Two-electron density-matrix bounds for performic acid (HOOCHO), (10e, 9o)

The model geometry is planar Cs, with these bond lengths in Å: O1–O2 1.40; C–O2 1.32; C–O3 1.20; O1–H1 0.99; C–H2 1.10. Angles: O1–O2–C 113°, O3–C–O2 125°, H2–C–O2 108°, H1–O1–O2 103°. Dihedrals: O1–O2–C–O3 0°, H1–O1–O2–C 0°. H is the Coulomb Hamiltonian of 10 electrons in the 9 natural orbitals of a ¹A′ CASSCF/cc-pVDZ solution, with 11 inner orbitals (10 a′, 1 a″) kept full. This finite model is defined by its integrals in double precision, and its lower bounds say nothing about the continuum.

Orbitals (Cs labels; main atomic weights):
1 (a″): π(C–O2); O2 2p 87%, C 2p 12%
2 (a′): σ(C–O3); O3 2p 62%, C 2p 24%
3 (a′): σ(O1–H1); O1 2p 65%, H1 1s 27%
4 (a″): π(C–O3); O3 2p 70%, C 2p 25%
5 (a′): σ(O1–O2); O2 2p 49%, O1 2p 46%
6 (a′): σ*(O1–O2); O1 2p 45%, O2 2p 38%
7 (a″): π*(C–O); C 2p 59%, O3 2p 28%
8 (a′): σ*(O1–H1); H1 1s 59%, O1 2p 21%, non-valence 11%
9 (a′): σ*(C–O3); C 2p 26%, C 2s 26%, O3 2p 23%, non-valence 10%

The determinant Φ with occupations |222220000⟩ lies at −263.5323 hartree. E is H's lowest singlet eigenvalue, in millihartree (mEh) from there, and −E will be called the correlation energy. How closely does each positivity condition bound E, and what does it forbid?

Energy bounds are rounded outwards (lower ones down, upper ones up). The gaps and percentages that follow come from the printed numbers, and are rounded down where marked ≥.

⟨H⟩ is linear in the one- and two-electron density matrices (the moments), so its minimum under conditions that every state obeys is a lower bound, here certified in interval arithmetic. The minimizing moments are called the optimum. With annihilators a, occupations n = a†a and their total N, ⟨B†B⟩ ≥ 0 for any linear combination B of monomials aa (D), a†a† (Q) or a†a (G). For aaa (T1) or a†aa (T2), the three-electron terms cancel in ⟨B†B + BB†⟩ ≥ 0. The moments are spin-invariant, and obey the sum rules ⟨X(N − 10)⟩ = ⟨XS_z⟩ = 0 for X = 1 or a†a. So the 10 electrons form 15 singlet and 30 triplet pairs, and the 8 holes 10 and 18. The 918 distinct moments fill blocks of these sizes.
operators | A′ | A″
D, Q, spin 0 | 27 | 18
D, Q, spin 1 | 18 | 18
G, spin 0 | 45 | 36
G, spin 1 | 45 | 36
T1, spin 1/2 | 124 | 116
T1, spin 3/2 | 38 | 46
T2, spin 1/2 | 378 | 351
T2, spin 3/2 | 162 | 162

H couples Φ by V = 236 mEh to a function with occupations |222202000⟩ that lies Δ = 1395 above it, so those two alone reach about Δ/2 − √(V² + Δ²/4) = −39. Full CI (2,688 ¹A′ functions) gives a state Ψ with the leading weights |222220000⟩ 0.928, |222202000⟩ 0.022, |222020200⟩ 0.017, |212120101⟩ 0.0098, |220220020⟩ 0.0081, |202220002⟩ 0.0036 and occupations 1.996, 1.981, 1.977, 1.951, 1.947, 0.054, 0.053, 0.023, 0.020. Ψ proves E ≤ −140.364 and is numerically exact, so a lower bound's gap to that is its own slack. Among cheaper upper bounds, CISD (123 functions) gives −132.8, CISDT (545 functions) gives −133.6 and CISDTQ (1,401 functions) gives −140.209.

In the ladder, Pauli caps each spin orbital at one electron. An eigenvalue is the least value of a condition's mean square over B with coefficients of norm 1, and the last column has those below −10⁻⁵ of the next two conditions, at each optimum.
conditions | E ≥ | gap | gap over −E | seconds | eigenvalues
D | −9296 | 9155.636 | 6523% | 0.7 | Q −4.0, G −20
D+Pauli | −6850 | 6709.636 | 4780% | 0.4 | Q −1.0, G −6.8
DQ | −1327 | 1186.636 | 845% | 0.7 | G −3.0, T1 −0.50
DG | −157.39 | 17.026 | 12% | 0.8 | Q −0.033, T1 −0.031
DQG | −148.59 | 8.226 | 5.9% | 0.9 | T1 −0.011, T2 −0.021
DQG+T1 | −143.59 | 3.226 | 2.3% | 1.9 | T2 −0.0080
DQG+T2 | −140.702 | 0.338 | 0.24% | 18 | T1 −0.00002
DQG+T1+T2 | −140.699 | 0.335 | 0.24% | 22 | –

D alone lets orbital 2 [σ(C–O3)] hold 4.73 electrons, and Pauli closes 27% of the D gap.

The D+Pauli optimum violates Q, for example on orbital 5 [σ(O1–O2)]. For B = a†₅↑a†₅↓, B†B = (1−n₅↑)(1−n₅↓) = 1 − n₅↑ − n₅↓ + n₅↑n₅↓ has the mean 0.023 in Ψ, but −0.979 in that optimum. In all, Q closes 82% of the D+Pauli gap. Imposing this inequality alone gives E ≥ −6583, or 4.8% of the gain from Q.

The DQ optimum violates G, for example on orbitals 3 [σ(O1–H1)] and 9 [σ*(C–O3)]. For B = a†₃↑a₉↓, B†B = (1−n₃↑)n₉↓ = n₉↓ − n₃↑n₉↓ has the rounded mean 0.000 in Ψ, but −0.624 in that optimum. In all, G closes 99.3% of the DQ gap. Imposing this inequality alone gains next to nothing. All of G on these 2 orbitals gives E ≥ −1325, or 0.2% of the gain from G.

The DG optimum violates Q, for example on orbitals 1 [π(C–O2)] and 7 [π*(C–O)]. Take B₁ = a†₇↑a†₇↓ and B₂ = a†₁↑a†₁↓.
rounded mean of | Ψ | DG
B₁†B₁ = (1−n₇↑)(1−n₇↓) = 1 − n₇↑ − n₇↓ + n₇↑n₇↓ | 0.967 | 0.966
B₂†B₂ = (1−n₁↑)(1−n₁↓) = 1 − n₁↑ − n₁↓ + n₁↑n₁↓ | 0.001 | −0.001
B₁†B₂ = a₇↓a₇↑a†₁↑a†₁↓ = a†₁↑a†₁↓a₇↓a₇↑ | −0.027 | −0.079
The last column's −0.001 for B₂ is already impossible, and the cross term makes it worse. For B = B₁ + 8B₂, ⟨B†B⟩ = 0.966 − 64×0.001 − 16×0.079 = −0.362, against 0.599 in Ψ. In all, Q closes 52% of the DG gap. Imposing this 2×2 block alone gives E ≥ −156.86, or 6.0% of the gain from Q. All of Q on these 2 orbitals gives E ≥ −156.53, or 9.8% of that gain.

The DQG optimum violates T1, for example on orbitals 4 [π(C–O3)], 7 [π*(C–O)] and 8 [σ*(O1–H1)]. Take B₁ = a₈↑a₇↓a₇↑ and B₂ = a₈↑a₄↓a₄↑ (braces are anticommutators).
rounded mean of | Ψ | DQG
{B₁†, B₁} = n₇↑n₇↓n₈↑ + (1−n₇↑)(1−n₇↓)(1−n₈↑) = 1 − n₇↑ − n₇↓ − n₈↑ + n₇↑n₇↓ + n₇↑n₈↑ + n₇↓n₈↑ | 0.957 | 0.973
{B₂†, B₂} = n₄↑n₄↓n₈↑ + (1−n₄↑)(1−n₄↓)(1−n₈↑) | 0.029 | 0.009
{B₁†, B₂} = [n₈↑ + (1−n₈↑)]a†₇↑a†₇↓a₄↓a₄↑ = a†₇↑a†₇↓a₄↓a₄↑ | −0.133 | −0.135
In the last column the cross term's size exceeds the Cauchy–Schwarz limit √(0.973×0.009) = 0.094. For B = B₁ + 5B₂, ⟨B†B + BB†⟩ = 0.973 + 25×0.009 − 10×0.135 = −0.152, against 0.352 in Ψ. In all, T1 closes 61% of the DQG gap. Imposing this 2×2 block alone gives E ≥ −148.57, or 0.4% of the gain from T1. All of T1 on these 3 orbitals gives E ≥ −148.56, or 0.6% of that gain.

The DQG optimum violates T2, for example on orbitals 3 [σ(O1–H1)], 4 [π(C–O3)] and 7 [π*(C–O)]. Take B₁ = a†₃↓a₇↓a₇↑ and B₂ = a†₃↓a₄↓a₄↑.
rounded mean of | Ψ | DQG
{B₁†, B₁} = (1−n₃↓)n₇↑n₇↓ + n₃↓(1−n₇↑)(1−n₇↓) = n₃↓ − n₃↓n₇↑ − n₃↓n₇↓ + n₇↑n₇↓ | 0.957 | 0.973
{B₂†, B₂} = (1−n₃↓)n₄↑n₄↓ + n₃↓(1−n₄↑)(1−n₄↓) | 0.030 | 0.010
{B₁†, B₂} = [(1−n₃↓) + n₃↓]a†₇↑a†₇↓a₄↓a₄↑ = a†₇↑a†₇↓a₄↓a₄↑ | −0.133 | −0.135
In the last column the cross term's size exceeds the Cauchy–Schwarz limit √(0.973×0.010) = 0.099. For B = B₁ + 6B₂, ⟨B†B + BB†⟩ = 0.973 + 36×0.010 − 12×0.135 = −0.287, against 0.441 in Ψ. In all, T2 closes 96% of the DQG gap. Imposing this 2×2 block alone gives E ≥ −148.57, or 0.3% of the gain from T2. All of T2 on these 3 orbitals gives E ≥ −148.57, or 0.3% of that gain.

The DQG+T1 optimum violates T2, for example on orbitals 1 [π(C–O2)], 4 [π(C–O3)], 7 [π*(C–O)] and 9 [σ*(C–O3)]. Take B₁ = a†₉↓a₉↑a₄↑, B₂ = a†₁↓a₄↑a₁↑ and B₃ = a†₇↓a₇↑a₄↑.
rounded mean of | Ψ | DQG+T1
{B₁†, B₁} = n₄↑n₉↑(1−n₉↓) + (1−n₄↑)(1−n₉↑)n₉↓ = n₉↓ + n₄↑n₉↑ − n₄↑n₉↓ − n₉↑n₉↓ | 0.00686 | 0.00735
{B₂†, B₂} = n₁↑(1−n₁↓)n₄↑ + (1−n₁↑)n₁↓(1−n₄↑) | 0.00110 | 0.00152
{B₃†, B₃} = n₄↑n₇↑(1−n₇↓) + (1−n₄↑)(1−n₇↑)n₇↓ | 0.00179 | 0.00093
{B₁†, B₂} = −[n₄↑ + (1−n₄↑)]a†₁↓a†₉↑a₉↓a₁↑ = −a†₁↓a†₉↑a₉↓a₁↑ | −0.00001 | 0.00005
{B₁†, B₃} = [n₄↑ + (1−n₄↑)]a†₇↓a†₉↑a₉↓a₇↑ = a†₇↓a†₉↑a₉↓a₇↑ | −0.00215 | −0.00233
{B₂†, B₃} = −[n₄↑ + (1−n₄↑)]a†₁↑a†₇↓a₇↑a₁↓ = −a†₁↑a†₇↓a₇↑a₁↓ | 0.00097 | 0.00105
For B = B₁ − 2B₂ + 3B₃, the last column gives ⟨B†B + BB†⟩ = 0.00735 + 4×0.00152 + 9×0.00093 − 4×0.00005 − 6×0.00233 − 12×0.00105 = −0.00498, against 0.00287 in Ψ. In all, T2 closes 90% of the DQG+T1 gap. Imposing this 3×3 block alone gives E ≥ −143.50, or 3.1% of the gain from T2. All of T2 on these 4 orbitals gives E ≥ −143.50, or 3.1% of that gain.

The optima's moments, here and above, are uncertified. In this selection, n with no arrow counts both spins, and S is an orbital's spin.
rounded mean of | Ψ | DQG+T1+T2 | DQG+T1 | DQG | DQ
n₁ | 1.996 | 1.995 | 1.994 | 1.989 | 1.998
n₂ | 1.981 | 1.980 | 1.980 | 1.979 | 1.000
n₃ | 1.977 | 1.977 | 1.976 | 1.975 | 1.000
n₄ | 1.951 | 1.951 | 1.949 | 1.948 | 1.000
n₅ | 1.947 | 1.947 | 1.945 | 1.944 | 1.001
n₆ | 0.054 | 0.054 | 0.058 | 0.062 | 1.000
n₇ | 0.053 | 0.053 | 0.054 | 0.058 | 1.001
n₈ | 0.023 | 0.023 | 0.024 | 0.025 | 1.000
n₉ | 0.020 | 0.020 | 0.021 | 0.020 | 1.000
a†₆↑a†₆↓a₅↓a₅↑ | −0.150 | −0.150 | −0.152 | −0.153 | −0.006
a†₇↑a†₇↓a₄↓a₄↑ | −0.133 | −0.133 | −0.135 | −0.135 | 0.000
a†₈↑a†₈↓a₃↓a₃↑ | −0.093 | −0.093 | −0.093 | −0.096 | 0.002
S₄·S₇ | −0.007 | −0.007 | −0.007 | −0.007 | 0.000
S₂·S₉ | −0.007 | −0.007 | −0.007 | −0.007 | −0.004

So −140.699 ≤ E ≤ −140.364. CISD provably holds at least 132.8/148.59 ≥ 89.3% of the correlation energy by DQG, and 132.8/140.699 ≥ 94.3% by DQG+T1+T2.